Cutting a seven-site cluster with 12 bonds into fragments: lower bounds in the Hubbard model

The seven sites have one orbital each, and the 12 bonds are 1–2–…–7, 1–7, 2–7, 3–5, 3–6, 3–7 and 4–7. The Hamiltonian is H = −t Σ hᵢⱼ + U Σ nᵢ↑nᵢ↓, where hᵢⱼ = Σσ (c†ᵢσ cⱼσ + h.c.) hops along a bond. Here t = 1 and U = 3, so energies are in units of t.

We bound E₀, the lowest energy of this finite lattice model with eight electrons, using interacting pieces of at most six sites.

Bounds are rounded outwards (lower ones down, upper ones up), unless marked “about”. Gaps and percentages come from the printed numbers.

From above, the best determinant found, which breaks spin symmetry with |n↑ − n↓| up to 0.69, gives −2.701 and a Lanczos vector of spin 1 over 1225 determinants gives E₀ ≤ −3.217, with a hopping energy of −8.19. For a lower bound, put xᵢ = nᵢ − 1 and qᵢ = xᵢ²/2. Since Σxᵢ = 1, the on-site terms equal 3Σqᵢ + 1.5, and any multiple μ(Σxᵢ − 1) can be subtracted. If H is cut into pieces, E₀ is at least the sum of their lowest eigenvalues, each taken over all electron numbers N and spins S (Anderson's bound).

Start with the triangles and squares. Each term is shared equally among those of the seven pieces that contain it. Here μ = 1.8, which leaves a constant of 3.3. Like pieces share a row.

piece | how many | N, S | energy ≥
−(h₁₂ + h₁₇) − 0.5h₂₇ + 3q₁ + 1.5q₂ + 0.6q₇ − 1.8x₁ − 0.9x₂ − 0.36x₇ | 1 | 3, 1/2 | −2.032
−h₂₃ − 0.5h₂₇ − (1/3)h₃₇ + 1.5q₂ + 0.6(q₃ + q₇) − 0.9x₂ − 0.36(x₃ + x₇) | 1 | 3, 1/2 | −1.788
−0.5(h₃₄ + h₃₅ + h₄₅) + 0.6q₃ + q₄ + q₅ − 0.36x₃ − 0.6(x₄ + x₅) | 2 | 3, 1/2 | −1.096
−0.5(h₃₄ + h₄₇) − (1/3)h₃₇ + 0.6(q₃ + q₇) + q₄ − 0.36(x₃ + x₇) − 0.6x₄ | 2 | 3, 1/2 | −1.007
−0.5(h₄₅ + h₄₇ + h₅₆ + h₆₇) + q₄ + q₅ + q₆ + 0.6q₇ − 0.6(x₄ + x₅ + x₆) − 0.36x₇ | 1 | 6, 0 | −2.012

So E₀ ≥ 3.3 − 2.032 − 1.788 − 2×1.096 − 2×1.007 − 2.012 = −6.738. The pieces' ground states disagree: ⟨h₄₅⟩ is 0.31 in {3, 4, 5} but 0.94 in {4, 5, 6, 7} (the symmetry-averaged trial state has 0.70), and ⟨q₇⟩ is 0.052 in {2, 3, 7} but 0.275 in {4, 5, 6, 7} (the trial state has 0.155). Moving a little of a term to the piece where it contributes the higher energy raises the sum.

The next table tunes the shares, then adds a free-electron piece that spans the whole graph (its minimum is −Σ|one-electron levels|), and then lets overlapping pieces trade terms Sᵢ·Sⱼ, xᵢxⱼ and longer hops that cancel in the sum. Each entry has its own tuned μ. A piece that lies inside a larger one is dropped.

pieces | how many | sites in each | equal | tuned | free piece | trades | gap/hopping energy | seconds
bonds | 12 | 2 | −15.232 | −14.882 | −5.563 | −5.563 | 29% | 0.8
stars (a site and its neighbours) | 2 | 6 | −4.289 | −3.658 | −3.658 | −3.516 | 3.7% | 9.2
connected triples | 21 | 3 | −9.840 | −6.185 | −4.849 | −4.800 | 19% | 2.8
triangles and squares | 7 | 3–4 | −6.733 | −5.847 | −4.809 | −4.527 | 16% | 0.6
connected sets of four | 26 | 4 | −7.817 | −4.979 | −4.489 | −4.188 | 12% | 7.6
fused triangles and squares (joined in pairs where they share a bond) | 4 | 4–5 | −5.088 | −4.116 | −3.993 | −3.956 | 9.0% | 1

For the stars, the three steps remove 59%, 0% and 13% of the equal shares' gap. Without the free piece, the tuned bonds do worse than simply dropping U, which gives about −9.11.

Here is a whole certificate on the stars, with the shares from the column “trades” rounded. Here μ = 0.82, which leaves a constant of 2.32. A piece's slack is its mean in the trial state less its bound.

piece | copies | N, S | energy ≥ | slack
−0.88h₁₂ − 0.16h₁₃ − 0.12(h₁₄ + h₁₆) − 0.89h₁₇ − 0.72h₂₃ − 0.02(h₂₄ + h₂₆) − 0.85h₂₇ − 0.21(h₃₄ + h₃₆) − 0.56h₃₇ + 0.08h₄₆ − 0.35(h₄₇ + h₆₇) + 3q₁ + 2.87q₂ + 0.91q₃ + 0.63(q₄ + q₆) + 2.62q₇ − 0.85x₁ − 0.83x₂ − 0.1x₃ − 0.13(x₄ + x₆) − 0.95x₇ + 0.02x₂x₃ + 0.22x₂x₇ + 0.03(x₃x₄ + x₃x₆) + 0.25x₃x₇ − 0.15x₄x₆ + 0.13(x₄x₇ + x₆x₇) + 0.08S₂·S₃ − 0.01(S₂·S₄ + S₂·S₆) + 0.12S₂·S₇ − 0.05(S₃·S₄ + S₃·S₆) − 0.17S₃·S₇ − 0.02S₄·S₆ − 0.04(S₄·S₇ + S₆·S₇) | 1 | 6, 1 | −2.299 | 0.154
−0.27h₂₃ + 0.03(h₂₄ + h₂₆) − 0.13h₂₅ − 0.21h₂₇ − 0.78(h₃₄ + h₃₆) − 0.81h₃₅ − 0.38h₃₇ − 0.86(h₄₅ + h₅₆) − 0.07h₄₆ − 0.61(h₄₇ + h₆₇) − 0.12h₅₇ + 0.13q₂ + 2.09q₃ + 2.37(q₄ + q₆) + 3q₅ + 0.38q₇ − 0.01x₂ − 0.71x₃ − 0.68(x₄ + x₆) − 0.79x₅ + 0.04x₇ − 0.02x₂x₃ − 0.22x₂x₇ − 0.03(x₃x₄ + x₃x₆) − 0.25x₃x₇ + 0.15x₄x₆ − 0.13(x₄x₇ + x₆x₇) − 0.08S₂·S₃ + 0.01(S₂·S₄ + S₂·S₆) − 0.12S₂·S₇ + 0.05(S₃·S₄ + S₃·S₆) + 0.17S₃·S₇ + 0.02S₄·S₆ + 0.04(S₄·S₇ + S₆·S₇) | 1 | 8, 0 | −2.662 | 0.073
−0.12h₁₂ + 0.16h₁₃ + 0.12(h₁₄ + h₁₆ + h₅₇) − 0.11h₁₇ − 0.01(h₂₃ + h₂₄ + h₂₆ + h₃₄ + h₃₆ + h₄₆) + 0.13h₂₅ + 0.06h₂₇ − 0.19h₃₅ − 0.06h₃₇ − 0.14(h₄₅ + h₅₆) − 0.04(h₄₇ + h₆₇) + 0.03x₁ + 0.02x₂ − 0.01(x₃ + x₄ + x₆) − 0.03x₅ + 0.09x₇ | 1 | free | −0.926 | 0.123

So E₀ ≥ 2.32 − 2.299 − 2.662 − 0.926 = −3.567. The slacks add up to 0.350, which is this certificate's gap, and 44% of that lies in the piece on {1, 2, 3, 4, 6, 7}. The best entry in the table of all the cuts gives −3.516 ≤ E₀ ≤ −3.217.